Anticommutation bounds for the Kitaev model in a field on a 10-site fragment of the simple cubic lattice

With Pauli matrices X, Y, Z on 10 sites, H is the sum of
XᵢXⱼ on i–j = 1–2, 4–5, 6–9, 7–10
YᵢYⱼ on i–j = 2–5, 4–7, 8–9
2ZᵢZⱼ on i–j = 1–4, 2–3, 6–7, 9–10
−Zᵢ on every site
Bound its lowest eigenvalue E₀.

Bounds, including those on the stars' eigenvalues, are rounded outwards (lower ones down, upper ones up). Percentages come from the printed bounds.

The 21 terms alone give E₀ ≥ −17×1 − 4×2 = −25. If strings P anticommute in pairs, (Σ cP)² = Σ c². Split H into such groups, and add up their minima:
  X₁X₂ + Y₂Y₅ + 2Z₂Z₃ ≥ −√6
  X₄X₅ + 2Z₁Z₄ ≥ −√5
  X₆X₉ + Y₈Y₉ + 2Z₉Z₁₀ ≥ −√6
  X₇X₁₀ + Y₄Y₇ + 2Z₆Z₇ ≥ −√6
  the 10 terms left, one by one, ≥ −10
So E₀ ≥ −3×√6 − √5 − 10×1 ≥ −19.585.

Halving some terms between two groups does better:
  0.5X₁X₂ + 0.5Y₂Y₅ + 2Z₂Z₃ ≥ −√4.5
  0.5X₁X₂ − Z₂ ≥ −√1.25
  0.5X₄X₅ + 0.5Y₂Y₅ − Z₅ ≥ −√1.5
  0.5X₄X₅ + 0.5Y₄Y₇ + 2Z₁Z₄ ≥ −√4.5
  0.5X₆X₉ + 0.5Y₈Y₉ + 2Z₉Z₁₀ ≥ −√4.5
  0.5X₆X₉ + 0.5Y₈Y₉ − Z₉ ≥ −√1.5
  0.5X₇X₁₀ + 0.5Y₄Y₇ + 2Z₆Z₇ ≥ −√4.5
  0.5X₇X₁₀ − Z₁₀ ≥ −√1.25
  the 6 terms left, one by one, ≥ −6
So E₀ ≥ −4×√4.5 − 2×√1.25 − 2×√1.5 − 6×1 ≥ −19.171.

Or split H into stars, each with the field on a site and half of each of its bonds. Their lowest eigenvalues are at least −2.062 for {1,6,10}, −2.122 for {2,4,7,9}, −2 for {3}, −1.225 for {5} and −1.119 for {8}, so E₀ ≥ −19.018.

From above, take a stabilizer state with Z₁ = Z₂ = Z₅ = Z₇ = Z₈ = Z₁₀ = +1 and Z₁Z₄ = Z₂Z₃ = Z₆Z₇ = Z₉Z₁₀ = −1. Then Z₃ = Z₂Z₃·Z₂ = −1 (frustrated), Z₄ = Z₁Z₄·Z₁ = −1 (frustrated), Z₆ = Z₆Z₇·Z₇ = −1 (frustrated) and Z₉ = Z₉Z₁₀·Z₁₀ = −1 (frustrated). The other 7 terms average 0, as each anticommutes with one of these (X₁X₂ with Z₁, X₄X₅ with Z₅, X₆X₉ with Z₆Z₇, X₇X₁₀ with Z₇, Y₂Y₅ with Z₂, Y₄Y₇ with Z₇, Y₈Y₉ with Z₈). So E₀ ≤ −4×2 − 6×1 + 4×1 = −10.

Diagonalization certifies −11.53949 ≤ E₀ ≤ −11.53948. Relative to that upper bound, the groups are 66% off, the stars 65% and the stabilizer state 13%. A moment bound minimizes ⟨H⟩ requiring only ⟨O†O⟩ ≥ 0, for O in the span of 1 and:
  the 30 single Paulis (91 moments after symmetry): E₀ ≥ −16.187, 40% off
  the 21 terms, knowing only which anticommute (Lovász): E₀ ≥ −18.813, 63% off
  the terms, with their true products (189 moments): E₀ ≥ −11.987, 3.9% off
  + all strings on a site or bond (782 moments, 0.3 s): E₀ ≥ −11.567, 0.24% off
  + products of touching terms (1002 moments, 0.6 s): E₀ ≥ −11.5457, 0.054% off
  + products of any two terms (3926 moments, 20 s): E₀ ≥ −11.53949, <0.001% off

Uncertified means of each type of term:
term | Lovász | last relaxation | a ground state
XX | −0.238 | −0.453 | −0.453
YY | −0.211 | −0.339 | −0.339
ZZ | −0.950 | −0.796 | −0.796
Z | 0.963 | 0.235 | 0.235